The hyperfine ground state of a colour centre with 9 nuclei

A spin 1, S₁, has H = Σ A S₁·I (model values, MHz) with 1 × ¹⁴N (I = 1, A = 40), 3 × ¹³C (I = 1/2, A = 12), 1 × ¹³C (I = 1/2, A = 5), 1 × ¹³C (I = 1/2, A = 1) and 3 × ¹³C (I = 1/2, A = −24). Bound the lowest energy E₀.

Bounds are rounded outwards (lower ones down, upper ones up), term by term in the sums for δ. Errors come from the printed bounds.

E₀ is at least the sum of the minima of H's parts, and for spins a ≤ b a dot product lies between −a(b+1) and ab. Nucleus by nucleus, E₀ ≥ −40×1×(1 + 1) − 3×12×(1/2)×(1 + 1) − 5×(1/2)×(1 + 1) − 1×(1/2)×(1 + 1) − 3×24×1×(1/2) = −158.

Call the groups' total spins S₂ to S₆. A star of bonds has no sign problem, so by Perron–Frobenius the ground state has each at its largest size, K = 1 for S₂, 3×1/2 = 3/2 for S₃, 1/2 for S₄, 1/2 for S₅ and 3×1/2 = 3/2 for S₆. Lieb–Mattis gives its total spin, S = |1 + 3/2 + 1/2 + 1/2 − 3/2 − 1| = 1. The collinear state gives E₀ ≤ −1×(40×1 + 12×3/2 + 5×1/2 + 1×1/2 + 24×3/2) = −97, and group by group E₀ ≥ −40×1×(1 + 1) − 12×1×(3/2 + 1) − 5×(1/2)×(1 + 1) − 1×(1/2)×(1 + 1) − 24×1×(3/2) = −152.

Slice the couplings into nested layers, each with one coupling to a sum of spins S(…):
  28 S₁·S₂ ≥ −28×1×(1 + 1) = −56
  7 S₁·S(2,3) ≥ −7×1×(5/2 + 1) = −24.5
  4 S₁·S(2,3,4) ≥ −4×1×(3 + 1) = −16
  S₁·S(2,3,4,5) ≥ −1×1×(7/2 + 1) = −4.5
  −24 S₁·S₆ ≥ −24×1×(3/2) = −36
So E₀ ≥ −137.

The negative couplings give at least −36, and the positive ones can be treated better. Split S₁ into 2 spins 1/2, and minimize each alone. For spin 1/2 and A > 0 the ground state has every group up and the central spin down, mixed with single flip-flops. Its energy is −ΣAK/2 − δ, where the secular equation reads δ = Σ A²K/(2ΣAK + 2δ − A). Here 2ΣAK = 122 and A²K = 40²×1 = 1600, 12²×3/2 = 216, 5²×1/2 = 12.5, 1²×1/2 = 0.5. The right side falls with δ, so upper and lower bounds alternate, starting from half the largest A:
  δ ≤ 20 gives δ ≥ 1600/122 + 216/150 + 12.5/157 + 0.5/161 ≥ 13.11 + 1.44 + 0.07 + 0.003 = 14.623
  δ ≥ 14.623 gives δ ≤ 1600/111.246 + 216/139.246 + 12.5/146.246 + 0.5/150.246 ≤ 14.39 + 1.56 + 0.09 + 0.004 = 16.044
  δ ≤ 16.044 gives δ ≥ 1600/114.088 + 216/142.088 + 12.5/149.088 + 0.5/153.088 ≥ 14.024 + 1.52 + 0.083 + 0.003 = 15.63
  δ ≥ 15.63 gives δ ≤ 1600/113.26 + 216/141.26 + 12.5/148.26 + 0.5/152.26 ≤ 14.127 + 1.53 + 0.085 + 0.004 = 15.746
So E₀ ≥ −36 − 2×(122/4 + 15.746) = −128.492.

From above, couple spins of sizes a and b to c (a ⊗ b → c), step by step. In a coupled state Sᵢ acts as gᵢS(X) (projection theorem), with g = 1 at first. Joining X to Y adds the energy G times the product S(X)·S(Y), where G = Σ A gᵢgⱼ over the bonds between them:
  Align S(1,6) to 5/2: g = 2/5 for spin 1 and 3/5 for spin 3/2, inner bonds −24×1.5 = −36.
  Align S(3,4) to 2: g = 1/4 for spin 1/2 and 3/4 for spin 3/2.
  S(1,6) with S₂, 5/2 ⊗ 1 → 3/2: product (3.75 − 8.75 − 2)/2 = −3.5, G = 40×(2/5) = 16, energy −56; g scales by (8.75 − 3.5)/3.75 = 7/5 and −2/5.
  S(1,2,6) with S(3,4), 3/2 ⊗ 2 → 1/2: product (0.75 − 3.75 − 6)/2 = −4.5, G = 12×(14/25)×(3/4) + 5×(1/4)×(14/25) = 5.74, energy −25.83; g scales by (3.75 − 4.5)/0.75 = −1 and 2.
  S(1,2,3,4,6) with S₅, 1/2 ⊗ 1/2 → 1: product (2 − 0.75 − 0.75)/2 = 0.25, G = 1×(−14/25) = −0.56, energy −0.14.
So E₀ ≤ −36 − 56 − 25.83 − 0.14 = −117.97, with S = 1.

Diagonalizing 96 states certifies −122.23 ≤ E₀ ≤ −122.22 MHz. Measured from the upper end, and relative to the 25.22 that it gains below the collinear state, the errors are 142% for nuclei, 118% for groups, 59% for layers, 25% for δ and 17% for the coupled state. At total Sᶻ = 1, ⟨Sᶻ⟩ ≈ −0.303 for S₁, 0.306 for S₂, 0.671 for S₃, 0.371 for S₄, 0.493 for S₅ and −0.538 for S₆.